Ising model on the star lattice, with J₁, J₂, J₃, J₄, J₅ and J₇

The infinite star lattice has sites (0,−5), (−5,0), (5,0), (3,1), (1,3), (0,5), repeated with periods (4,4) and (−4,8), with metric R² = x² + xy + y². Each site has a spin σ = ±1, and H = Σ J σᵢσⱼ, counting each pair once, with couplings labelled by symmetry class.

class | R² | example | pairs per site
1 | 3 | (5,0) to (3,1) | 1
2 | 4 | (3,1) to (1,3) | 1/2
3 | 13 | (5,0) to (1,3) | 2
4 | 25 | (5,0) to (0,5) | 1
5 | 27 | (7,0) to (1,3) | 1
7 | 39 | (−4,1) to (1,3) | 2

Bound the ground-state energy per site, E₀, for (J₁, J₂, J₃, J₄, J₅, J₇) = (12, 1, 9, −9, 5, 3), (10, 3, 1, 1, 1, 1), (3, −2, −1, −1, −1, 1), (5, 3, 1, 1, −1, 1) and (8, 1, 3, 2, −1, −1).

With spatial averages C = ⟨σᵢσⱼ⟩, the energy per site is E = J₁C₁ + (1/2)J₂C₂ + 2J₃C₃ + J₄C₄ + J₅C₅ + 2J₇C₇. An inequality that holds in every state of a small cluster can be averaged over all the cluster's symmetry images. That makes it a linear constraint on these moments in any configuration, periodic or not. Below, a, b, c, … are the values on a cluster's sites, in order, and brackets give the classes of their pairs. Each step adds a constraint that the last optimum violates, and minimizes E again. The steps were picked from a wider search, with the final certificate known.

For (12, 1, 9, −9, 5, 3), E = 12C₁ + (1/2)C₂ + 18C₃ − 9C₄ + 5C₅ + 6C₇. Term by term, E ≥ −101/2 at the moments (C₁, C₂, C₃, C₄, C₅, C₇) = (−1, −1, −1, 1, −1, −1).
On the triangle a (4,−1), b (5,0), c (1,3) [ab in class 1; ac, bc in 3], ⟨(a+b+c)²⟩ = 3 + 2C₁ + 4C₃ ≥ 1, as the sum is odd, so L₁ = 1 + C₁ + 2C₃ ≥ 0. It was −2 at the last optimum; now linear programming gives E ≥ −65/2 at (−1, −1, 0, 1, −1, −1).
On the equilateral triangle a (3,−4), b (−4,1), c (1,3) [all pairs in class 7], (a+b+c)² ≥ 1 gives L₂ = 1 + 3C₇ ≥ 0. It was −2; now E ≥ −57/2 at (−1, −1, 0, 1, −1, −1/3).
On (4,−3), (7,0), (1,3) [all pairs in class 5], (a+b+c)² ≥ 1 gives L₃ = 1 + 3C₅ ≥ 0. It was −2; now E ≥ −151/6 at (−1, −1, 0, 1, −1/3, −1/3).
On (4,−1), (5,0), (3,1) [all pairs in class 1], (a+b+c)² ≥ 1 gives L₄ = 1 + 3C₁ ≥ 0. It was −2; now E ≥ −139/6 at (−1/3, −1, −1/3, 1, −1/3, −1/3).
On (5,0), (3,1), (1,3) [ab in 1; bc in 2; ac in 3], (a+b+c)² ≥ 1 gives L₅ = 1 + C₁ + C₂ + C₃ ≥ 0. It was −2/3; now E ≥ −137/6 at (−1/3, −1/3, −1/3, 1, −1/3, −1/3).
On a (4,−1), b (5,0), c (7,0), d (3,1), e (1,3) [ab, ad, bd in 1; bc, de in 2; ac, ae, be, cd in 3; ce in 5], ⟨(a+b+c+d+e)²⟩ = 5 + 6C₁ + 4C₂ + 8C₃ + 2C₅ ≥ 1, so L₆ = 2 + 3C₁ + 2C₂ + 4C₃ + C₅ ≥ 0. It was −4/3; now E ≥ −45/2 at (−1/3, 1/3, −1/3, 1, −1/3, −1/3).
On (3,1), (−4,3), (1,3) [ac in 2; bc in 4; ab in 7], (a+b−c)² ≥ 1 gives L₇ = 1 − C₂ − C₄ + C₇ ≥ 0. It was −2/3; now E ≥ −113/6 at (1, −1/3, −1, 1, −1/3, −1/3).
On (5,0), (3,1), (0,5) [ab in 1; bc in 3; ac in 4], (b+c−a)² ≥ 1 gives L₈ = 1 − C₁ + C₃ − C₄ ≥ 0. It was −2; now E ≥ −37/2 at (−1/3, 1/3, −1/3, 1, −1/3, 1/3).
The certificate is E + 37/2 = (29/12)L₁ + (7/12)L₃ + (13/4)L₆ + 6L₇ + (1/6)L₈ + (17/6)(1 − C₄), in which no term is negative. From above, a search of periodic cells suggests σ = −1 only where y ≡ 0, 1, 5, 7, 11, 12 mod 16 (24-site cell). Per cell 16 of 24, 4 of 12, 32 of 48, 0 of 24, 16 of 24 and 16 of 48 pairs are antiparallel, which matches the optimum, so E₀ = −37/2.
Relative to the ordering energy (a uniformly random configuration’s energy minus this one’s), 37/2, the gap went 173%, 76%, 54%, 36%, 25%, 23%, 22%, 1.8%, 0, and dropping one constraint reopens it to 3.6% (L₁), 6.3% (L₃), 23% (L₆), 22% (L₇) or 1.8% (L₈). For general couplings the multipliers are (4J₁ − 7J₂ + 8J₃ − 28J₇)/12 on L₁, (4J₅ − J₂ − 4J₇)/12 on L₃, (J₂ + 4J₇)/4 on L₆, 2J₇ on L₇, (J₂ + 4J₃ + 4J₇ − 4J₁)/6 on L₈ and (4J₁ − J₂ − 4J₃ − 6J₄ − 16J₇)/6 on (1 − C₄). Varying J₃ alone, the proof holds for 35/4 ≤ J₃ ≤ 53/4.

For (10, 3, 1, 1, 1, 1), E = 10C₁ + (3/2)C₂ + 2C₃ + C₄ + C₅ + 2C₇. With L₁ to L₈, E ≥ −37/6 at (−1/3, −1, 1/3, −1, −1/3, −1/3).
On the sites of L₇, (a+b+c)² ≥ 1 gives L₉ = 1 + C₂ + C₄ + C₇ ≥ 0. It was −4/3; now E ≥ −11/2 at (−1/3, 1/3, −1/3, −1, −1/3, −1/3).
On a (5,0), b (7,0), c (3,1), d (1,3), e (0,5) [ac, de in 1; ab, cd in 2; ad, bc, ce in 3; ae in 4; bd in 5; be in 7], ⟨(a+b+c+d+e)²⟩ = 5 + 4C₁ + 4C₂ + 6C₃ + 2C₄ + 2C₅ + 2C₇ ≥ 1, so L₁₀ = 2 + 2C₁ + 2C₂ + 3C₃ + C₄ + C₅ + C₇ ≥ 0. It was −2/3; now E ≥ −91/18 at (−1/3, 1/3, −1/9, −1, −1/3, −1/3).
On the sites of L₈, (a+b+c)² ≥ 1 gives L₁₁ = 1 + C₁ + C₃ + C₄ ≥ 0. It was −4/9; now E ≥ −5 at (−1/3, 0, 0, −2/3, −1/3, −1/3).
The certificate is E + 5 = (3/8)L₂ + (1/8)L₃ + (23/8)L₄ + (1/4)L₉ + (5/8)L₁₀ + (1/8)L₁₁. Take σ = −1 only at (0,−19), (0,−17), (1,−9), (0,−5), (−17,0), (17,0), (−9,1), (3,1), (1,3), (0,5), (0,17), (0,19), with periods (4,4), (24,−24) (24-site cell). Per cell 16 of 24, 6 of 12, 24 of 48, 20 of 24, 16 of 24 and 32 of 48 pairs are antiparallel, which matches the optimum, so E₀ = −5.
Relative to the ordering energy, 5, the gap went 23%, 10%, 1.1%, 0, and dropping one constraint reopens it to 15% (L₂), 5.0% (L₃), 115% (L₄), 5.6% (L₉), 5.6% (L₁₀) or 1.1% (L₁₁). As C₂ = −(1/4)L₂ − (1/12)L₃ + (1/12)L₄ + (1/2)L₉ + (1/4)L₁₀ − (3/4)L₁₁, any configuration within ε of E₀ has −6ε ≤ C₂ ≤ 2ε.

For (3, −2, −1, −1, −1, 1), E = 3C₁ − C₂ − 2C₃ − C₄ − C₅ + 2C₇. With L₁ to L₁₁, E ≥ −16/3 at (−1/3, 1, 1, −1/3, 1, −1/3).
On (7,0), (3,1), (0,5) [ab, bc in 3; ac in 7], (a−b+c)² ≥ 1 gives L₁₂ = 1 − 2C₃ + C₇ ≥ 0. It was −4/3; now E ≥ −4 at (−1/3, 1, 1, 1, 1, 1).
On the sites of L₁, (a+b−c)² ≥ 1 gives L₁₃ = 1 + C₁ − 2C₃ ≥ 0. It was −4/3, but (−1/3, 1, 1/3, −1/3, 1, −1/3) still reaches −4.
On (7,0), (3,1), (1,3) [bc in 2; ab in 3; ac in 5], (a+b−c)² ≥ 1 gives L₁₄ = 1 − C₂ + C₃ − C₅ ≥ 0. It was −2/3, but (−1/3, 1/3, 1/3, 1/3, 1, −1/3) still reaches −4.
On a (3,−4), b (−3,−1), c (4,−1), d (−4,1), e (3,1), f (1,3), g (−1,4) [bd, ce, fg in 1; ef in 2; ac, cf, eg in 3; ae, cg in 4; ab, dg in 5; ad, af, bg, df in 7; ag, bf in a further class 8′, with R² = 48; bc, de in a further class 9, with R² = 49; be, cd in a further class 10, with R² = 52], ⟨(2a−b−c+d−e+2f+g)²⟩ = 13 + 4C₁ − 4C₂ − 10C₃ − 6C₄ − 2C₅ + 14C₇ ≥ 1, so L₁₅ = 6 + 2C₁ − 2C₂ − 5C₃ − 3C₄ − C₅ + 7C₇ ≥ 0. It was −4/3; now E ≥ −11/3 at (−1/3, 1/3, 1/3, 2/3, 1, 0).
On (7,0), (1,3), (0,5) [bc in 1; ab in 5; ac in 7], (b+c−a)² ≥ 1 gives L₁₆ = 1 + C₁ − C₅ − C₇ ≥ 0. It was −1/3; now E ≥ −32/9 at (−1/3, 5/9, 1/3, 1/3, 7/9, −1/9).
On (4,−3), (−4,1), (1,3) [ac in 5; bc in 7; ab in 8′], (b+c−a)² ≥ 1 gives 1 − C₅ + C₇ − C₈′ ≥ 0. On a (5,0), b (3,1), c (8,1), d (1,3), e (0,5) [ab, de in 1; bd in 2; ac, ad, be in 3; ae, bc in 4; cd in 7; ce in 8′], ⟨(c+d+e−a−b)²⟩ = 5 + 4C₁ − 2C₂ − 6C₃ − 4C₄ + 2C₇ + 2C₈′ ≥ 1, so 2 + 2C₁ − C₂ − 3C₃ − 2C₄ + C₇ + C₈′ ≥ 0. Adding these two cancels C₈′ and leaves L₁₇ = 3 + 2C₁ − C₂ − 3C₃ − 2C₄ − C₅ + 2C₇ ≥ 0. It was −8/9; now E ≥ −10/3 at (−1/3, 1, 1/3, −1/3, 1/3, −1/3).
The certificate is E + 10/3 = (1/6)L₂ + (2/3)L₄ + (1/2)L₁₂ + (1/2)L₁₄ + (1/2)L₁₇. Take σ = −1 only where y ≡ 0, 1, 3, 4, 7, 13 mod 16 (24-site cell). Per cell 16 of 24, 4 of 12, 16 of 48, 16 of 24, 0 of 24 and 32 of 48 pairs are antiparallel, and the moments are (−1/3, 1/3, 1/3, −1/3, 1, −1/3), so E₀ = −10/3.
Relative to the ordering energy, 10/3, the gap went 60%, 20%, 20%, 20%, 10%, 6.7%, 0, and dropping one constraint reopens it to 2.9% (L₂), 20% (L₄), 10% (L₁₄) or 6.7% (L₁₇). Dropping just L₁₂ costs nothing. The simpler choice of σ = −1 only where x − y ≡ 1, 2, 3 mod 8 (12-site cell) has moments (−1/3, 1/3, 1/3, −1, 1, −1/3), so the certificate's nonzero term is L₁₇ = 4/3, and it lies (1/2)·(4/3) = 2/3 above the lower bound.

For (5, 3, 1, 1, −1, 1), E = 5C₁ + (3/2)C₂ + 2C₃ + C₄ − C₅ + 2C₇. With L₁ to L₁₇, E ≥ −29/6 at (−1/3, −1/3, −1/3, −1/3, 1, −1/3).
On the sites of L₁₅, ⟨(2a−b+c+d+e+2f+g)²⟩ = 13 + 4C₁ + 4C₂ + 10C₃ + 6C₄ − 2C₅ + 14C₇ ≥ 1, so L₁₈ = 6 + 2C₁ + 2C₂ + 5C₃ + 3C₄ − C₅ + 7C₇ ≥ 0. It was −4/3; now E ≥ −9/2 at (−1/3, −5/9, −1/9, −1/9, 1, −1/3).
On the sites of L₁₄, (b+c−a)² ≥ 1 gives L₁₉ = 1 + C₂ − C₃ − C₅ ≥ 0. It was −4/9; now E ≥ −79/18 at (−1/3, −1/3, −1/3, 1/9, 1, −1/3).
On (4,−3), (−4,1), (1,3) [ac in 5; bc in 7; ab in 8′], (b+c−a)² ≥ 1 gives 1 − C₅ + C₇ − C₈′ ≥ 0. On a (5,0), b (3,1), c (8,1), d (1,3), e (0,5) [ab, de in 1; bd in 2; ac, ad, be in 3; ae, bc in 4; cd in 7; ce in 8′], ⟨(a+b+c+d+e)²⟩ = 5 + 4C₁ + 2C₂ + 6C₃ + 4C₄ + 2C₇ + 2C₈′ ≥ 1, so 2 + 2C₁ + C₂ + 3C₃ + 2C₄ + C₇ + C₈′ ≥ 0. Adding these two cancels C₈′ and leaves L₂₀ = 3 + 2C₁ + C₂ + 3C₃ + 2C₄ − C₅ + 2C₇ ≥ 0. It was −4/9; now E ≥ −25/6 at (−1/3, −1/3, −1/3, 1/3, 1, −1/3).
The certificate is E + 25/6 = (1/3)L₂ + (13/12)L₄ + (3/4)L₅ + (1/4)L₁₉ + (1/2)L₂₀ + (1/4)(1 − C₅). Take σ = −1 only where 4x − y ≡ 1, 5, 7, 11, 16, 19, 23, 28, 32, 37, 41, 44 mod 48 (24-site cell). Per cell 16 of 24, 8 of 12, 32 of 48, 8 of 24, 0 of 24 and 32 of 48 pairs are antiparallel, which matches the optimum, so E₀ = −25/6.
Relative to the ordering energy, 25/6, the gap went 16%, 8.0%, 5.3%, 0, and dropping one constraint reopens it to 4.0% (L₂), 34% (L₄), 4.0% (L₁₉) or 5.3% (L₂₀). Dropping just L₅ costs nothing. For general couplings the multipliers are (2J₇ − J₄)/3 on L₂, (4J₁ − J₂ − 4J₃)/12 on L₄, (J₂ + 4J₃ − 4J₄)/4 on L₅, (J₂ − 4J₃ + 2J₄)/4 on L₁₉, J₄/2 on L₂₀ and (4J₃ − J₂ − 4J₄ − 4J₅)/4 on (1 − C₅). Varying J₂ alone, the proof holds for 2 ≤ J₂ ≤ 4.

For (8, 1, 3, 2, −1, −1), E = 8C₁ + (1/2)C₂ + 6C₃ + 2C₄ − C₅ − 2C₇. With L₁ to L₂₀, E ≥ −41/6 at (−1/3, 1/3, −1/3, −1/3, −1/3, 1).
On the sites of L₇, (b+c−a)² ≥ 1 gives L₂₁ = 1 − C₂ + C₄ − C₇ ≥ 0. It was −2/3; now E ≥ −13/2 at (−1/3, 1/9, −1/3, −1/3, 1/9, 5/9).
On a (4,−1), b (5,0), c (7,0), d (3,1), e (1,3), f (0,5), add these lines, whose means follow the arrows:
  ab + ad + bd + ef → 4C₁
  de → C₂
  ac + ae + be + df → 4C₃
  bf → C₄
  −cf → −C₇
Over 2⁶ states the least sum is −3, so L₂₂ = 3 + 4C₁ + C₂ + 4C₃ + C₄ − C₇ ≥ 0. It was −4/9; now E ≥ −37/6 at (−1/3, 1/3, −1/3, −1/3, 1/3, 1/3).
On a (4,−3), b (5,0), c (7,0), d (3,1), e (0,5) [bd in 1; bc in 2; ab, ad, cd, de in 3; be in 4; ac in 5; ce in 7; ae in a further class 8, with R² = 48], ⟨(a+b−c+d+e)²⟩ = 5 + 2C₁ − 2C₂ + 4C₃ + 2C₄ − 2C₅ − 2C₇ + 2C₈ ≥ 1, so 2 + C₁ − C₂ + 2C₃ + C₄ − C₅ − C₇ + C₈ ≥ 0. On a (7,0), b (3,1), c (8,1), d (1,3), e (0,5) [ac, de in 1; bd in 2; ab, be in 3; bc in 4; ad in 5; ae, cd in 7; ce in 8′], ⟨(a+b+c−d−e)²⟩ = 5 + 4C₁ − 2C₂ + 2C₄ − 2C₅ − 4C₇ − 2C₈′ ≥ 1, so 2 + 2C₁ − C₂ + C₄ − C₅ − 2C₇ − C₈′ ≥ 0. On a (1,−4), b (4,−1), c (5,0), d (3,1), e (−3,4) [bc, bd, cd in 1; ab, de in 5; ad, be in 7; ac, ce in 8; ae in 8′], ⟨(b+c+d−a−e)²⟩ = 5 + 6C₁ − 4C₅ − 4C₇ − 4C₈ + 2C₈′ ≥ 1, so 2 + 3C₁ − 2C₅ − 2C₇ − 2C₈ + C₈′ ≥ 0. Adding these three with weights 2, 1 and 1 cancels C₈ and C₈′ and leaves L₂₃ = 8 + 7C₁ − 3C₂ + 4C₃ + 3C₄ − 5C₅ − 6C₇ ≥ 0. It was −4/3; now E ≥ −6 at (−1/3, 0, −1/3, −1/3, 2/3, 0).
The certificate is E + 6 = (5/8)L₄ + (7/16)L₁₁ + (5/16)L₁₄ + (1/16)L₁₆ + (19/16)L₂₂ + (1/8)L₂₃. Take σ = −1 only at (1,−9), (−3,−8), (0,−5), (5,−5), (−1,−3), (4,−3), (−8,−1), (9,−1), (−7,0), (7,0), (−4,1), (3,1), (15,1), (−4,3), (1,3), (9,4), (11,4), (−5,5), (0,5), (0,7), (3,8), (4,9), (5,12), (7,12), with periods (−8,16), (20,8) (48-site cell). Per cell 32 of 48, 12 of 24, 64 of 96, 32 of 48, 8 of 48 and 48 of 96 pairs are antiparallel, which matches the optimum, so E₀ = −6.
Relative to the ordering energy, 6, the gap went 14%, 8.3%, 2.8%, 0, and dropping one constraint reopens it to 19% (L₄), 1.8% (L₁₁), 3.9% (L₂₂) or 2.8% (L₂₃). Dropping just L₁₄ or L₁₆ costs nothing. As C₅ = 2/3 + (1/12)L₄ − (7/8)L₁₁ − (5/8)L₁₄ − (13/8)L₁₆ + (1/8)L₂₂ + (1/4)L₂₃, any configuration within ε of E₀ has 2/3 − 26ε ≤ C₅ ≤ 2/3 + 2ε.

The searches whose results were kept took 0.7 s.